Weighted cluster bounds for the Hubbard model on a two-dimensional net with four-rings, 8-rings and four sites per cell at n = 1

Spin-½ electrons move on an infinite two-dimensional lattice with sites A, B, C and D in each cell. Each cell's bonds, with the far end's cell offset in brackets, are of four types:
  α: A–B, A–B(0,1)
  β: B–C
  γ: B–D, B–D(0,1)
  δ: C–D(1,0)
Coordination numbers are 2 for A and C, 5 for B, and 3 for D.

  H = −Σ_bonds t T_ij + Σ_sites (U/2) q_i²,

with T_ij = Σ_σ (c†_iσ c_jσ + h.c.) and q_i = n_i − 1. Here t = 1 and U = 2. There is n = 1 electron per site, and e is the ground-state energy per site. How well do clusters of 2 to 7 sites, and stars, bound e from below?

Bounds are rounded outwards (lower ones down, upper ones up), and levels are rounded down unless marked “about”. Unless stated otherwise, gaps and percentages come from the printed numbers.

Single bonds. Sharing each site's terms equally among its bonds writes H as a sum of two-site operators h.
  α, 2 per cell (1 = A, 2 = B): h = −T_12 + 0.5 q_1² + 0.2 q_2². With N = 0 to 4 electrons the lowest levels are 0.7, 0.35 − 0.05√409 ≥ −0.6612, 0.35 − 0.05√1649 ≥ −1.6804, 0.35 − 0.05√409 ≥ −0.6612 and 0.7.
  β, 1 per cell (1 = B, 2 = C): h = −T_12 + 0.2 q_1² + 0.5 q_2². The levels are 0.7, 0.35 − 0.05√409 ≥ −0.6612, 0.35 − 0.05√1649 ≥ −1.6804, 0.35 − 0.05√409 ≥ −0.6612 and 0.7.
  γ, 2 per cell (1 = B, 2 = D): h = −T_12 + 0.2 q_1² + (1/3) q_2². The levels are 8/15, 4/15 − (1/15)√226 ≥ −0.7356, 4/15 − (2/15)√229 ≥ −1.7511, 4/15 − (1/15)√226 ≥ −0.7356 and 8/15.
  δ, 1 per cell (1 = C, 2 = D): h = −T_12 + 0.5 q_1² + (1/3) q_2². The levels are 5/6, 5/12 − (1/12)√145 ≥ −0.5868, 5/12 − (1/12)√601 ≥ −1.6263, 5/12 − (1/12)√145 ≥ −0.5868 and 5/6.
The minima add, so e ≥ [2 × (−1.6804) − 1.6804 + 2 × (−1.7511) − 1.6263]/4 ≥ −2.5425.

Stars. Give each site its own terms and half of each of its bonds. Its neighbours then enter through a single orbital 2, with hopping ½√(Σt²).
  A: Σt² = 2 × 1², so h = −√0.5 T_12 + q_1², with lowest level −1 at N = 2.
  B: Σt² = 5 × 1², so h = −√1.25 T_12 + q_1², with lowest level 0.5 − 0.5√21 ≥ −1.7913 at N = 2.
  C: Σt² = 2 × 1², so h = −√0.5 T_12 + q_1², with lowest level −1 at N = 2.
  D: Σt² = 3 × 1², so h = −√0.75 T_12 + q_1², with lowest level 0.5 − 0.5√13 ≥ −1.3028 at N = 2.
So e ≥ [−1.0000 − 1.7913 − 1.0000 − 1.3028]/4 ≥ −1.2736.

Upper bounds come from trial states. Uncorrelated sites, filled at random so as to minimize just the on-site terms, have energy 0. A Hartree–Fock state in a doubled cell (local spins up to 0.30, hardly any net spin) gives e ≤ −0.9392. Separate strips holding 11/12 of the bonds, in matrix-product states of bond dimension 50, give e ≤ −0.8577. A gap is the distance from a lower bound to −0.9392, relative to the energy 0.9392 gained over the uncorrelated sites.

Anderson's clusters. Averaging a ground state over the lattice's symmetries keeps its energy and gives equivalent terms equal means. So if a cluster operator h has the same total coefficient, for each type of term, as one cell of H, then 4e = ⟨h⟩, which is at least the lowest level λ of h over all sectors of particle number and Sᶻ. Particle–hole symmetry makes a chemical potential unnecessary. A cluster's means refer to the lowest state of h, or to a mixture if there are several. Several clusters (I, II, …) may share h, and then their λ add. In equal sharing, each of them counts once for every symmetric copy that it has per cell. The table gives the lower bound on e when each total is shared equally, and when the shares are optimized. Sites are named by position, so B10 is site B of cell (1,0).
row | sites | shape | bonds | largest sector | equal weights | optimized | gap | seconds
(a) | A00 B00 D01; B00 C00 D10 | path; path | 1α 1γ; 1β 1δ | 9 | −1.7329 | −1.7197 | 83% | <0.1
(b) | A00 B00 C00 D01; C01 A10 B10 D11 | star; path | 1α 1β 1γ; 1α 1γ 1δ | 36 | −1.6059 | −1.4940 | 59% | 0.1
(c) | B01 C01 B10 D11; A00 B00 B01 D01 | path; 4-ring | 1β 1γ 1δ; 2α 2γ | 36 | −1.5028 | −1.3411 | 43% | <0.1
(d) | C01 A10 B10 C10 D11 | tree | 1α 1β 1γ 1δ | 100 | −1.4982 | −1.4760 | 57% | <0.1
(e) | B01 C01 A10 B10 D11 | path | 1α 1β 1γ 1δ | 100 | −1.6434 | −1.6321 | 74% | <0.1
(f) | C01 A10 B10 C10 B11 D11 | 4-ring, two dangling sites | 2α 1β 2γ 1δ | 400 | −1.3657 | −1.3147 | 40% | 0.2
(g) | B01 C01 A10 B10 B11 D11 | 4-ring, two dangling sites | 2α 1β 2γ 1δ | 400 | −1.2647 | −1.2616 | 34% | 0.1
(h) | C01 A10 B10 C10 B11 C11 D11 | 4-ring, three dangling sites | 2α 2β 2γ 1δ | 1225 | −1.2637 | −1.2585 | 34% | 0.5
(i) | C01 A10 B10 C10 B11 D11 D20 | 4-ring, three dangling sites | 2α 1β 2γ 2δ | 1225 | −1.2700 | −1.2065 | 28% | 1
With equal weights (e) and (i) each lose to some smaller cluster. Optimized, (g) with 6 sites beats every equal-weight row.

Number the sites as listed, from 1. Row (a) has bonds α 12, γ 23 in I and β 12, δ 23 in II. Its optimized weights round to
  h on I = −2 T_12 − 2 T_23 + q_1² + 1.28 q_2² + 0.66 q_3².
  h on II = −T_12 − T_23 − 0.28 q_1² + q_2² + 0.34 q_3².
With 0, 1, 2, … electrons the lowest levels are about 2.94, −0.96, −4.09, −4.512, −4.09, −0.96, 2.94 on I; 1.06, −0.97, −2.367, −2.367, −2.367, −0.97, 1.06 on II. The proved minima give e ≥ [−4.5118 − 2.3675]/4 ≥ −1.7199. A separate certificate, not shown, has less rounded coefficients, and its own minima over all particle numbers give −1.7197.

Row (f) has bonds α 23 25, β 34, γ 36 56, δ 16. Its optimized weights round to
  h = −1.43 T_23 − 0.57 T_25 − T_34 − 1.27 T_36 − 0.73 T_56 − T_16 + q_2² + 1.08 q_3² − 0.08 q_5² + 0.42 q_1² + 0.58 q_4² + q_6².
The levels are about 4.00, 0.66, −2.21, −3.48, −4.48, −5.00, −5.259, −5.00, −4.48, −3.48, −2.21, 0.66, 4.00. The proved minimum gives e ≥ −5.2588/4 = −1.3147.

Row (g) has bonds α 34 35, β 12, γ 46 56, δ 26. Its optimized weights round to
  h = −2(T_34 + T_35)/2 − T_12 − 2(T_46 + T_56)/2 − T_26 + q_3² + 0.72 q_1² + 0.28(q_4² + q_5²)/2 + q_2² + q_6².
The levels are about 4.00, 1.11, −1.50, −3.27, −4.63, −4.96, −5.046, −4.96, −4.63, −3.27, −1.50, 1.11, 4.00. The proved minimum gives e ≥ −5.0463/4 ≥ −1.2616.

Row (i) has bonds α 23 25, β 34, γ 36 56, δ 16 47. In its certificate, h is the sum over rows of the coefficient times the average of the operators.
operators | equal share | mean at equal shares (uncertified) | optimized coefficient, rounded
T_ij on α bonds, total −2:
  T_23 | 1/2 | 0.75 | −1.2
  T_25 | 1/2 | 1.30 | −0.8
T_ij on γ bonds, total −2:
  T_36 | 1/2 | 0.71 | −1.19
  T_56 | 1/2 | 0.98 | −0.81
T_ij on δ bonds, total −1:
  T_16 | 1/2 | 1.41 | −0.31
  T_47 | 1/2 | 0.87 | −0.69
q_i² on B, total 1:
  q_3² | 1/2 | 0.42 | 0.98
  q_5² | 1/2 | 0.39 | 0.02
q_i² on C, total 1:
  q_1² | 1/2 | 0.25 | −0.23
  q_4² | 1/2 | 0.40 | 1.23
q_i² on D, total 1:
  q_6² | 1/2 | 0.39 | 1.05
  q_7² | 1/2 | 0.14 | −0.05
The terms that leave no choice add −T_34 + q_2².
The levels are about 4.00, 0.82, −1.96, −3.38, −4.22, −4.77, −4.824, −4.826, −4.824, −4.77, −4.22, −3.38, −1.96, 0.82, 4.00. The proved minimum gives e ≥ −4.8262/4 ≥ −1.2066. A separate certificate with less rounded coefficients gives −1.2065. Equal weights let ⟨T_25⟩ exceed ⟨T_23⟩ by 0.55, and the optimum brings both to about 1.03.

Reweighting (i) gains 0.0635, or 19% of its gap at equal weights. By the unrounded bounds of separate runs, reweighting only q_i² gives 58% of that gain and only T_ij gives 44%.

The gap 0.2673 of (i) splits among the terms of H by the difference of their uncertified means:
term | coefficient per site | mean in the bound | in the best trial state | part of the gap
T_ij on α bonds | −0.5 | 1.0267 | 0.8873 | 0.0697
T_ij on β bonds | −0.25 | 1.0505 | 0.8742 | 0.0441
T_ij on γ bonds | −0.5 | 0.8602 | 0.6729 | 0.0937
T_ij on δ bonds | −0.25 | 1.4607 | 1.3900 | 0.0177
q_i² on A | 0.25 | 0.3528 | 0.3193 | −0.0084
q_i² on B | 0.25 | 0.3867 | 0.4661 | 0.0199
q_i² on C | 0.25 | 0.3507 | 0.4189 | 0.0171
q_i² on D | 0.25 | 0.3690 | 0.4234 | 0.0136
These approximate parts add up to 0.2674.

Result: −1.2065 ≤ e ≤ −0.9392, a gap of 28%. The lower bound comes from the separate certificate for row (i).